Free energy of the Ising antiferromagnet in a field on a two-dimensional net with coordination 2, 3 and 4

The infinite net has sites A, B, C and D in each cell (x,y). The bonds are A–B, A–C, A–C(0,−1), B–C(−1,0), B–D, B–D(−1,−1) and their translates, where a bare letter means cell 0. Each site has a spin + or −, and δᵢⱼ is 1 for equal spins and 0 otherwise, while uᵢ is 1 for + and 0 for −. The Boltzmann weight has a factor (3/5)^δᵢⱼ for each bond and (4/3)^uᵢ for each site. Up to a shift of the energy's zero, that is H = −ΣJσᵢσⱼ − hΣσᵢ with βJ = −0.255 and βh = 0.144. Z sums these weights on a box of N sites with free boundaries. Bound p = lim (ln Z)/N, which is −βf per site.

Bounds are rounded outwards (lower ones down, upper ones up), and the gaps between them come from the printed numbers.

Give the states +, − independent probabilities (6/11, 5/11) on A and C; (12/23, 11/23) on B; (9/16, 7/16) on D. By Gibbs–Bogoliubov, p is at least any state's entropy plus its mean log weight, here 0.6889 + 0.7544 ln(3/5) + 0.5438 ln(4/3), so p ≥ 0.4599.

Order the sites by y, then x, then letter, and write the weight as a product of one factor W per site, which depends on that site and on a few earlier ones, its shield. Summing over the last site turns its W into a number R(shield), and so on backwards, so each site multiplies Z by between min R and max R. Moving a positive factor from some sites in one W to their translates in another leaves p unchanged, and can make R more even. Each site is numbered 0, and its shield 1, 2, … is the first k of its list, but always includes those before the semicolon, with which it interacts.
A: C(0,−1); C(−1,0), D(−1,−1), D(0,−1), D(−1,0), C(1,−1), D(1,−1), C(2,−1), D(−2,0)
B: A, C(−1,0), D(−1,−1); D(−1,0), C(1,−1), D(1,−1), D(0,−1), C(2,−1), D(−2,0)
C: A; D(0,−1), D(−1,0), C(1,−1), D(1,−1), B, C(−1,0), D(−2,0), C(2,−1)
D: B; C, D(1,−1), D(−1,0), C(1,−1), D(0,−1), C(2,−1), D(−2,0), C(−1,0)

With nothing moved, only the sites that interact with site 0 matter.
A: W = (3/5)^δ₀₁ · (4/3)^u₀, so R(+) = 4/5 + 1 = 9/5, R(−) = 4/3 + 3/5 = 29/15.
B: W = (3/5)^(δ₀₁ + δ₀₂ + δ₀₃) · (4/3)^u₀, so R(+++) = 36/125 + 1 = 161/125, R(++−) = R(+−+) = R(−++) = 12/25 + 3/5 = 27/25, R(+−−) = R(−+−) = R(−−+) = 4/5 + 9/25 = 29/25, R(−−−) = 4/3 + 27/125 = 581/375.
C: W = (3/5)^δ₀₁ · (4/3)^u₀, so R(+) = 4/5 + 1 = 9/5, R(−) = 4/3 + 3/5 = 29/15.
D: W = (3/5)^δ₀₁ · (4/3)^u₀, so R(+) = 4/5 + 1 = 9/5, R(−) = 4/3 + 3/5 = 29/15.
Hence 9/5 × 27/25 × 9/5 × 9/5 ≤ e^(4p) ≤ 29/15 × 581/375 × 29/15 × 29/15, and 0.460 ≤ p ≤ 0.604.

At k = 1, move factors from 1 of A to 0 of C; 1 of B to 0 of A; 2 of B to 0 of C; 3 of B to 0 of D; 1 of C to 0 of A and 1 of D to 0 of B.
A: W = (3/5)^δ₀₁ · (4/3)^u₀ · (20/19)^(−2u₀ + u₁), so R(+) = 19/25 + 20/19 = 861/475, R(−) = 361/300 + 3/5 = 541/300.
B: W = (3/5)^(δ₀₁ + δ₀₂ + δ₀₃) · (4/3)^u₀ · (20/19)^(u₁ + u₂ + u₃) · (16/17)^u₀, so R(+++) = 0.3161 + 1.1664 ≈ 1.483, R(++−) = R(+−+) = R(−++) = 0.5006 + 0.6648 ≈ 1.165, R(+−−) = R(−+−) = R(−−+) = 0.793 + 0.379 = 1.172, R(−−−) = 1.255 + 0.216 = 1.471.
C: W = (3/5)^δ₀₁ · (4/3)^u₀ · (19/20)^(2u₀ − u₁), so R(+) = 19/25 + 20/19 = 861/475, R(−) = 361/300 + 3/5 = 541/300.
D: W = (3/5)^δ₀₁ · (4/3)^u₀ · (19/20)^u₀ · (17/16)^u₁, so R(+) = 323/400 + 17/16 = 187/100, R(−) = 19/15 + 3/5 = 28/15.
Hence, rounding outwards, 541/300 × 1.165 × 541/300 × 28/15 ≤ e^(4p) ≤ 861/475 × 1.483 × 861/475 × 187/100, and 0.489 ≤ p ≤ 0.553.

At k = 3, move factors from 1,2 of B to 0,2 of A; 1,3 of B to 0,3 of A; 2,3 of B to 0,2 of C; 1 of B to 0 of A; 2 of B to 0 of C; 3 of B to 0 of D; 1 of C to 0 of A and 1 of D to 0 of B.
A: W = (3/5)^δ₀₁ · (4/3)^u₀ · (9/8)^(δ₀₂ + δ₀₃) · (19/20)^u₀ · (13/14)^u₀, so R(+++) = 0.893 + 1 = 1.893, R(++−) = R(+−+) = 0.794 + 1.125 = 1.919, R(+−−) = 0.7057 + 1.2656 ≈ 1.971, R(−++) = 1.489 + 0.600 = 2.089, R(−+−) = R(−−+) = 1.323 + 0.675 = 1.998, R(−−−) = 1.1762 + 0.7594 ≈ 1.936.
B: W = (3/5)^(δ₀₁ + δ₀₂ + δ₀₃) · (4/3)^u₀ · (8/9)^(δ₁₂ + δ₁₃ + δ₂₃) · (20/19)^(u₁ + u₂ + u₃) · (16/17)^u₀, so R(+++) = 0.222 + 0.819 = 1.041, R(++−) = R(+−+) = R(−++) = 0.445 + 0.591 = 1.036, R(+−−) = R(−+−) = R(−−+) = 0.7045 + 0.3368 ≈ 1.041, R(−−−) = 0.881 + 0.152 = 1.033.
C: W = (3/5)^δ₀₁ · (4/3)^u₀ · (9/8)^δ₀₂ · (19/20)^u₀ · (14/13)^u₁, so R(+++) = R(++−) = 0.921 + 1.077 = 1.998, R(+−+) = R(+−−) = 0.818 + 1.212 = 2.030, R(−++) = R(−+−) = 1.425 + 0.600 = 2.025, R(−−+) = R(−−−) = 1.267 + 0.675 = 1.942.
D: W = (3/5)^δ₀₁ · (4/3)^u₀ · (19/20)^u₀ · (17/16)^u₁, so R(−++) = R(−+−) = R(−−+) = R(−−−) = 19/15 + 3/5 = 28/15, and otherwise R = 187/100.
Hence, rounding outwards, 1.893 × 1.033 × 1.941 × 28/15 ≤ e^(4p) ≤ 2.089 × 1.042 × 2.030 × 187/100, and 0.489 ≤ p ≤ 0.528.

Next, arbitrary moved factors are optimized for each side separately, the lower one by a local search. The upper bound is then the Markov entropy decomposition, which replaces the entropy per site by that of a site given its shield. Gaps are relative to Δ = p − 0.4539, the gain over uniformly random states, which is 0.0538 at the midpoint of the best bounds.
k | shield states | p ≥ | p ≤ | gap/Δ | time
1 | 14 | 0.491 | 0.550 | 110% | 0.1 s
2 | 20 | 0.491 | 0.528 | 69% | 0.1 s
3 | 32 | 0.501 | 0.515 | 26% | 0.1 s
4 | 64 | 0.5059 | 0.5097 | 7.1% | 0.2 s
5 | 128 | 0.5066 | 0.5088 | 4.1% | 0.2 s
6 | 256 | 0.50739 | 0.50792 | 0.99% | 0.2 s
7 | 512 | 0.50760 | 0.50772 | 0.22% | 0.5 s
8 | 1,024 | 0.50761 | 0.50772 | 0.20% | 2 s
9 | 2,048 | 0.507647 | 0.507674 | 0.050% | 9 s

The Bethe approximation, 0.507673, is not excluded by the bounds. At k = 7, the upper bound is 0.604 with nothing moved, 0.5499 with one-site factors, 0.50846 with pairs, 0.50773 with triples and 0.50772 with four-site factors, as with all factors.

The local distribution that attains the k = 9 upper bound has, uncertified, ⟨δᵢⱼ⟩ = 0.379 and ⟨uᵢ⟩ = 0.538, against 0.503 and 0.544 in the product state. With the weight (4/3)^(uᵢ) changed to w^(uᵢ), the bounds on p are these.
w | product state ≥ | k = 7 ≥ | k = 7 ≤
11/10 | 0.358 | 0.40661 | 0.40673
6/5 | 0.403 | 0.45169 | 0.45181
5/4 | 0.425 | 0.47318 | 0.47330
4/3 | 0.459 | 0.50760 | 0.50772
3/2 | 0.524 | 0.57182 | 0.57193
5/3 | 0.584 | 0.63079 | 0.63090
5/2 | 0.829 | 0.871088 | 0.871165